17 + 3 unequal charges on the sphere S² with the inverse-cube repulsion 1/r³

20 classical particles lie on the unit sphere in ℝ³: 17 of kind A with charge q = 1 and 3 of kind B with charge q = 3. A pair at chord distance r has the energy qq′ times 1/r³. Enclose the lowest total energy E₀.

Bounds are rounded outwards (lower ones down, upper ones up). Unless stated otherwise, gaps come from the printed bounds.

With t = x·y = 1 − r²/2, two unit charges have f(t) = 1/(2 − 2t)^(3/2). The zonal polynomials of S² are P₁ = t, P₂ = (3t² − 1)/2, P₃ = (5t³ − 3t)/2, P₄ = (35t⁴ − 30t² + 3)/8, … By the addition theorem, Σ_ij z_i z_j P_k(t_ij) ≥ 0 for any weights z.

First take z = q. Then any h = Σ c_k P_k ≤ f with c₁, c₂, … ≥ 0 gives E₀ ≥ [676c₀ − 44h(1)]/2, as Σq = 26 and Σq² = 44. That is the Delsarte–Yudin problem for M = 169/11 ≈ 15.364 equal particles. If their low multipoles vanished, a particle's partners would have Σ t^j = M⟨t^j⟩ − 1, with the uniform average ⟨t^j⟩, that is −1, 4.1212, −1, 2.0727, −1, 1.1948, … The best h of degree m touches f at the nodes t of their Gauss or Radau rule, with weights w, and proves 22 Σ w f. The table uses the unrounded t and w.
m | t (w) | f(t) | lower bound
1 | −0.070 (14.36) | 0.3196 | 100
2 | −1 (3.53), 0.234 (10.83) | 0.1250, 0.5269 | 135.2
3 | −0.619 (6.93), 0.443 (7.43) | 0.1716, 0.8515 | 165.3
4 | −1 (1.48), −0.381 (6.94), 0.525 (5.95) | 0.1250, 0.2178, 1.079 | 178.5
5 | −0.830 (3.26), −0.202 (5.92), 0.561 (5.18) | 0.1428, 0.2682, 1.216 | 183.7

A single h touches f at the same t for all pairs, whatever their charges. Instead give pairs of the kinds a and b their own h_ab = c_ab + Σ G_k[a, b] P_k ≤ f. If the matrices G_k are positive semidefinite, each multipole term T_k = ½ Σ_ij q_i q_j G_k[a_i, a_j] P_k(t_ij) is nonnegative, and E is a constant plus Σ_pairs qq′(f − h_ab) + Σ T_k. A certificate of degree 4, checked in interval arithmetic, is
h_AA = 0.8825 + 1.726 P₁ + 1.604 P₂ + 1.105 P₃ + 0.469 P₄
h_AB = 0.7839 + 1.334 P₁ + 1.079 P₂ + 0.6 P₃ + 0.196 P₄
h_BB = 0.6779 + 1.032 P₁ + 0.726 P₂ + 0.329 P₃ + 0.082 P₄
The G_k pass an exact positivity test, with determinants 0.0017, 0.00026, 0.0035, 4.2×10⁻⁵. The constant is qq′c_ab for each pair, less ½q² Σ_k G_k[a, a] for each particle:
E₀ ≥ 136 × 0.8825 + 153 × 0.7839 + 27 × 0.6779 − 8.5 × 4.904 − 13.5 × 2.169 = 187.2945.

Semidefinite programs give the best certificates. The middle columns are the dual optimum's nearest shell with at least 0.05 partners, as t (partners), and are uncertified.
degree | A around A | A around B | B around B | lower bound | seconds
1 | −0.018 (16) | −0.095 (17) | −0.178 (2) | 101 | 0.07
2 | 0.302 (11.52) | 0.198 (14.19) | 0.077 (0.93) | 136.9 | 0.08
4 | 0.623 (6.25) | 0.475 (7.5) | 0.275 (0.87) | 187.6 | 0.1
5 | 0.683 (4.81) | 0.513 (7.1) | 0.262 (0.53) | 198.51 | 0.2
7 | 0.7 (4.13) | 0.561 (6.5) | −0.326 (1.37) | 203.13 | 0.3
12 | 0.701 (4.1) | 0.563 (6.43) | −0.288 (1.19) | 203.31 | 0.7
20 | 0.701 (4.1) | 0.563 (6.41) | −0.262 (1.12) | 203.33 | 1.2

The best of 800 numerical descents (point group Cs) has its nearest pairs in these ranges (up to four in a row).
pairs | t (partners) | energy of all such pairs
A around A | 0.75 to 0.67 (3.65), 0.59 (0.24), 0.46 (0.24), 0.24 to −0.1 (4.94) | 106.00
A around B | 0.6 to 0.51 (6.67), 0.11 (0.67), −0.03 to −0.19 (4.33), −0.57 (0.67) | 92.33
B around B | −0.24 (1.33), −0.38 (0.67) | 6.56
So 203.33 ≤ E₀ ≤ 204.89. Relative to the upper bound, the gap is 10% with a single h of degree 5, and with matrices 51% at degree 1, 33% at 2, 8.4% at 4, 3.1% at 5, 0.86% at 7, 0.77% at 12 and 0.76% at 20.

From unrounded values, the last gap comes from f − h on AA pairs (38%), T₇ (13%), f − h on AB pairs (11%), T₆ (8%) and other terms, each no larger (30% in all). In the degree-20 certificate, the top eigenvectors of G₁, G₂, …, times the charges, weight a B 2.1, 1.8, 1.45, 1.03, 0.54, −0.1, −1.15 times as much as an A, against the charge ratio 3.